Certified correlations of the spin-(½, 3/2) Heisenberg chain with single-ion anisotropy and a staggered field along z

Each cell n ∈ ℤ has spins aₙ and bₙ of lengths ½ and 3/2 (ħ = 1), and

H = Σₙ [aₙ·bₙ + bₙ·aₙ₊₁ − 0.25 (bᶻₙ)² + 0.5 aᶻₙ − 0.5 bᶻₙ].

Bound the mean of O = (bᶻₙ)², averaged over n, in every ground state, and then other correlations.

Bounds, including those on probabilities, are rounded outwards (lower ones down, upper ones up). Widths and probabilities come from the printed bounds.

The spectrum of O runs from 0.25 to 2.25. A matrix-product state of bond dimension χ = 16 has energy at most U = −3.38415 per cell. A ground state of H is a trial state for H + tΣₙO, so if that operator's energy is at least L(t), then t⟨O⟩ ≥ L(t) − U.

For t = 0.25, that operator is the sum of the translates of

K = 0.6 a₂·b₂ + 0.4 a₃·b₃ + 0.4 b₁·a₂ + 0.6 b₂·a₃ + 0.25 aᶻ₂ + 0.25 aᶻ₃ + 0.1 bᶻ₁ − 0.7 bᶻ₂ + 0.1 bᶻ₃.

The lowest sectors of K begin at −2.823 for total Sᶻ = 3/2, −2.847 for 5/2 and −2.861 for 7/2. So ⟨O⟩ ≥ (−2.861 + 3.38415)/0.25 ≥ 2.092.

For t = −0.25, take

K = 0.7 a₂·b₂ + 0.3 a₃·b₃ + 0.3 b₁·a₂ + 0.7 b₂·a₃ − 0.5 (bᶻ₂)² + 0.25 aᶻ₂ + 0.25 aᶻ₃ + 0.1 bᶻ₁ − 0.7 bᶻ₂ + 0.1 bᶻ₃.

The lowest sectors of K begin at −3.893 for total Sᶻ = 3/2, −3.909 for 5/2 and −3.9185 for 7/2. So ⟨O⟩ ≤ (−3.919 + 3.38415)/(−0.25) ≤ 2.140.

Averaged over translations, any state's density matrix on the consecutive sites a₁, b₁, a₂, b₂, a₃, b₃ (written a₁…b₃) has equal marginals on its first and last four spins. Minimizing the energy over all such matrices, at round values of t picked with hindsight from the optimization below, gives:

t | L(t) | ⟨O⟩
−0.2 | −3.8103 | ≤ 2.131
−0.1 | −3.5972 | ≤ 2.131
−0.05 | −3.4910 | ≤ 2.137
0.05 | −3.2793 | ≥ 2.097
0.1 | −3.1738 | ≥ 2.103
0.2 | −2.9639 | ≥ 2.101

With t optimized for each side (in places only coarsely), and shown rounded, the interval closes as follows. Each row rests on separate certificates, which are not printed. Widths are fractions of the operator's spectral range.

best cluster tried of each length, by L(0) | L(0) | best t found (lower, upper) | ⟨O⟩ | width | time
b₁a₂b₂ | −3.449 | 0.58, −2.9 | 2.036 to 2.218 | 9.1% | 0.1 s
a₁…b₂ | −3.397 | 0.374, −0.53 | 2.045 to 2.154 | 5.5% | 0.2 s
b₁…b₃ | −3.38495 | 0.11, −0.128 | 2.103 to 2.130 | 1.4% | 0.8 s
a₁…b₃ | −3.38494 | 0.11, −0.128 | 2.103 to 2.130 | 1.4% | 6 s

Without any U, a₁…b₃ allows 0.25 to 2.25; with U = −3.062 (χ = 1), 1.547 to 2.25; with U = −3.38362 (χ = 2), 2.099 to 2.134.

The same method bounds other means. The last two columns, from the density matrix that gives L(0) and from the trial state, are uncertified.

operator | spectral range | proved on a₁…b₃ | width | at L(0) | trial state
aₙ·bₙ | 2 | −0.982 to −0.942 | 2.0% | −0.962 | −0.961
(bᶻₙ)² | 2 | 2.103 to 2.130 | 1.4% | 2.117 | 2.119
aᶻₙ | 1 | −0.438 to −0.424 | 1.4% | −0.431 | −0.432
bᶻₙ | 3 | 1.424 to 1.438 | 0.47% | 1.431 | 1.432
aᶻₙbᶻₙ | 1.5 | −0.661 to −0.640 | 1.4% | −0.651 | −0.652
aˣₙbˣₙ + aʸₙbʸₙ | 2 | −0.334 to −0.290 | 2.2% | −0.312 | −0.310
aᶻₙaᶻₙ₊₁ | 0.5 | 0.181 to 0.194 | 2.6% | 0.188 | 0.188
aˣₙaˣₙ₊₁ + aʸₙaʸₙ₊₁ | 1 | 0.029 to 0.041 | 1.2% | 0.035 | 0.032
bᶻₙbᶻₙ₊₁ | 4.5 | 2.026 to 2.067 | 0.91% | 2.047 | 2.050

These averages over n have consequences. The spins aₙ and bₙ are entangled for at least some n, as −0.942 < −0.75, the limit for separable states. The spin bₙ has z component ±3/2 with mean probability 92.6 to 94.0%.